From D towards DQG, one inequality at a time: H₂PC⁻ with C–P at 3.3 Å, (6e, 5o)

The model geometry is planar C2v, with these bond lengths in Å: C–P 1.63; each P–H 1.48. Angle: H1–P–H2 94°. From there C–P is set to 3.3 Å, the pieces moving rigidly. H is the Coulomb Hamiltonian of 6 electrons in the 5 natural orbitals of a ¹A₁ CASSCF/cc-pVDZ solution, with 9 inner orbitals (5 a₁, 2 b₁, 2 b₂) kept full. This finite model is defined by its integrals in double precision, and its lower bounds say nothing about the continuum.

Orbitals (C2v labels; main atomic weights):
1 (a₁): on P; P 3p 55%, P 3s 28%
2 (a₁): C 2s
3 (b₂): C 2p
4 (b₁): C 2pπ
5 (a₁): C 2p

The determinant Φ with occupations |22200⟩ lies at −379.4628 hartree. E is H's lowest singlet eigenvalue, in millihartree (mEh) from there, and −E will be called the correlation energy. Starting from the D lower bound, how much does each short violated inequality of type Q or G buy?

Energy bounds are rounded outwards (lower ones down, upper ones up). The gaps and percentages that follow come from the printed numbers.

⟨H⟩ is linear in the one- and two-electron density matrices (the moments), so its minimum under conditions that every state obeys is a lower bound, here certified in interval arithmetic. The minimizing moments are called the optimum. With annihilators a, occupations n = a†a and their total N, ⟨B†B⟩ ≥ 0 for any linear combination B of monomials aa (D), a†a† (Q) or a†a (G). The moments are spin-invariant, and obey the sum rules ⟨X(N − 6)⟩ = ⟨XS_z⟩ = 0 for X = 1 or a†a.

Full CI (19 ¹A₁ functions) gives a state Ψ with the leading weights |22200⟩ 0.591, |22020⟩ 0.387, |20202⟩ 0.012, |20022⟩ 0.0089, |22002⟩ 0.00052, |20220⟩ 0.00043 and occupations 2.000, 1.958, 1.207, 0.793, 0.042. With such a weight, Φ may lie well above the Hartree–Fock determinant, which would make relative gaps look smaller. Another singlet lies only about 0.22 mEh higher, so an optimum may resemble a mixture of states more than Ψ. Ψ proves E ≤ −43.9938 and is numerically exact, so a lower bound's gap to that is its own slack. D gives E ≥ −1901.5, a gap of 4222% of the correlation energy, and DQG gives E ≥ −44.0702 (0.17%, in 0.1 s). Each step below finds a few monomials that expose a violation in the last optimum, imposes the condition on all their combinations (a small block of its matrix), and minimizes again. Progress is given as a share of the way from D to DQG. Moments are uncertified, and those of the D optimum include the occupations 2.978, 2.796, 0.000, 0.000, 0.226.

Step 1. The optimum violates G on orbitals 1 [on P] and 2 [C 2s]. For B = a†₁↑a₂↓, B†B = (1−n₁↑)n₂↓ = n₂↓ − n₁↑n₂↓ has the rounded mean 0.000 in Ψ, but −2.760 in that optimum. Then E ≥ −1288.7, up by 612.8, and 33% of the way.

Step 2. The optimum violates G on orbitals 1 [on P], 2 [C 2s] and 5 [C 2p]. Take B₁ = a†₂↓a₅↓ and B₂ = a†₁↑a₂↑.
rounded mean of | Ψ | after step 1
B₁†B₁ = (1−n₂↓)n₅↓ = n₅↓ − n₂↓n₅↓ | 0.020 | −0.117
B₂†B₂ = (1−n₁↑)n₂↑ = n₂↑ − n₁↑n₂↑ | 0.000 | −0.122
B₁†B₂ = a†₅↓a₂↓a†₁↑a₂↑ = a†₁↑a†₅↓a₂↓a₂↑ | 0.000 | −1.251
The last column's −0.122 for B₂ is already impossible, and the cross term makes it worse. For B = B₁ + B₂, ⟨B†B⟩ = −0.117 − 0.122 − 2×1.251 = −2.741, against 0.020 in Ψ. Then E ≥ −1265.9, up by 22.8, and 34% of the way.

Step 3. The optimum violates G on orbitals 1 [on P], 2 [C 2s] and 5 [C 2p]. Take B₁ = a†₅↑a₁↓ and B₂ = a†₂↑a₁↓.
rounded mean of | Ψ | after step 2
B₁†B₁ = n₁↓(1−n₅↑) = n₁↓ − n₁↓n₅↑ | 0.979 | −0.274
B₂†B₂ = n₁↓(1−n₂↑) = n₁↓ − n₁↓n₂↑ | 0.021 | −0.354
B₁†B₂ = −n₁↓a†₂↑a₅↑ | 0.000 | 1.131
The last column's −0.354 for B₂ is already impossible, and the cross term makes it worse. For B = B₁ − B₂, ⟨B†B⟩ = −0.274 − 0.354 − 2×1.131 = −2.890, against 1.000 in Ψ. Then E ≥ −1102.8, up by 163.1, and 43% of the way.

Step 4. The optimum violates Q on orbital 1 [on P]. For B = a†₁↑a†₁↓, B†B = (1−n₁↑)(1−n₁↓) = 1 − n₁↑ − n₁↓ + n₁↑n₁↓ has the rounded mean 0.000 in Ψ, but −0.913 in that optimum. Then E ≥ −979.0, up by 123.8, and 50% of the way.

Step 5. The optimum violates G on orbital 2 [C 2s]. For B = a†₂↑a₂↓, B†B = (1−n₂↑)n₂↓ = n₂↓ − n₂↑n₂↓ has the rounded mean 0.000 in Ψ, but −1.394 in that optimum. Then E ≥ −641.5, up by 337.5, and 68% of the way.

Step 6. The optimum violates G on orbitals 1 [on P] and 5 [C 2p]. Take B₁ = a†₁↑a₁↓ and B₂ = a†₅↑a₁↓.
rounded mean of | Ψ | after step 5
B₁†B₁ = (1−n₁↑)n₁↓ = n₁↓ − n₁↑n₁↓ | 0.000 | 0.040
B₂†B₂ = n₁↓(1−n₅↑) = n₁↓ − n₁↓n₅↑ | 0.979 | 0.000
B₁†B₂ = −n₁↓a†₅↑a₁↑ | 0.000 | −0.584
In the last column B₂ has a mean square of about zero, which by Cauchy–Schwarz leaves no room for such a cross term. For B = B₁ + B₂, ⟨B†B⟩ = 0.040 + 0.000 − 2×0.584 = −1.128, against 0.979 in Ψ. Then E ≥ −566.9, up by 74.6, and 72% of the way.

Step 7. The optimum violates G on orbitals 2 [C 2s] and 3 [C 2p]. Take B₁ = a†₃↓a₂↓ and B₂ = a†₂↑a₃↑.
rounded mean of | Ψ | after step 6
B₁†B₁ = n₂↓(1−n₃↓) = n₂↓ − n₂↓n₃↓ | 0.388 | 0.361
B₂†B₂ = (1−n₂↑)n₃↑ = n₃↑ − n₂↑n₃↑ | 0.012 | −0.148
B₁†B₂ = a†₂↓a₃↓a†₂↑a₃↑ = a†₂↑a†₂↓a₃↓a₃↑ | 0.015 | −0.700
The last column's −0.148 for B₂ is already impossible, and the cross term makes it worse. For B = B₁ + B₂, ⟨B†B⟩ = 0.361 − 0.148 − 2×0.700 = −1.187, against 0.430 in Ψ. Then E ≥ −548.6, up by 18.3, and 73% of the way.

Step 8. The optimum violates G on orbitals 2 [C 2s] and 4 [C 2pπ]. Take B₁ = a†₄↑a₂↓ and B₂ = a†₂↑a₄↓.
rounded mean of | Ψ | after step 7
B₁†B₁ = n₂↓(1−n₄↑) = n₂↓ − n₂↓n₄↑ | 0.592 | 0.517
B₂†B₂ = (1−n₂↑)n₄↓ = n₄↓ − n₂↑n₄↓ | 0.009 | 0.021
B₁†B₂ = a†₂↓a₄↑a†₂↑a₄↓ = −a†₂↑a†₂↓a₄↓a₄↑ | 0.018 | 0.870
In the last column the cross term's size exceeds the Cauchy–Schwarz limit √(0.517×0.021) = 0.104. For B = B₁ − B₂, ⟨B†B⟩ = 0.517 + 0.021 − 2×0.870 = −1.202, against 0.565 in Ψ. Then E ≥ −478.6, up by 70.0, and 77% of the way.

Step 9. The optimum violates G on orbitals 2 [C 2s] and 5 [C 2p]. Take B₁ = a†₅↑a₂↓ and B₂ = a†₂↑a₅↓.
rounded mean of | Ψ | after step 8
B₁†B₁ = n₂↓(1−n₅↑) = n₂↓ − n₂↓n₅↑ | 0.978 | 0.297
B₂†B₂ = (1−n₂↑)n₅↓ = n₅↓ − n₂↑n₅↓ | 0.020 | −0.061
B₁†B₂ = a†₂↓a₅↑a†₂↑a₅↓ = −a†₂↑a†₂↓a₅↓a₅↑ | 0.141 | 0.788
The last column's −0.061 for B₂ is already impossible, and the cross term makes it worse. For B = B₁ − B₂, ⟨B†B⟩ = 0.297 − 0.061 − 2×0.788 = −1.340, against 0.716 in Ψ. Then E ≥ −420.3, up by 58.3, and 80% of the way.

Step 10. The optimum violates G on orbitals 1 [on P] and 2 [C 2s]. Take B₁ = a†₁↑a₁↓ and B₂ = a†₂↑a₁↓.
rounded mean of | Ψ | after step 9
B₁†B₁ = (1−n₁↑)n₁↓ = n₁↓ − n₁↑n₁↓ | 0.000 | 0.042
B₂†B₂ = n₁↓(1−n₂↑) = n₁↓ − n₁↓n₂↑ | 0.021 | 0.004
B₁†B₂ = −n₁↓a†₂↑a₁↑ | 0.000 | −0.615
In the last column the cross term's size exceeds the Cauchy–Schwarz limit √(0.042×0.004) = 0.013. For B = B₁ + B₂, ⟨B†B⟩ = 0.042 + 0.004 − 2×0.615 = −1.184, against 0.021 in Ψ. Then E ≥ −376.0, up by 44.3, and 82% of the way.

Some later steps, taken in the same way:
step | type | the block's lowest eigenvalue | E ≥ | of the way | gap over −E
15 | G | −0.43 | −200.8 | 92% | 356%
20 | Q | −0.24 | −168.2 | 93% | 282%
30 | Q | −0.094 | −118.4 | 96% | 169%
40 | Q | −0.075 | −89.4 | 98% | 103%

At step 10, withdrawing the block of step 1, 2, 3, 4, 5, 6, 7, 8, 9 or 10 would cost under 0.1, under 0.1, 51.2, 490.3, 277.1, 82.2, 113.3, 111.6, 51.3 or 44.3 mEh. After step 40, the whole matrices still have an eigenvalue of −0.34 in Q and −0.26 in G.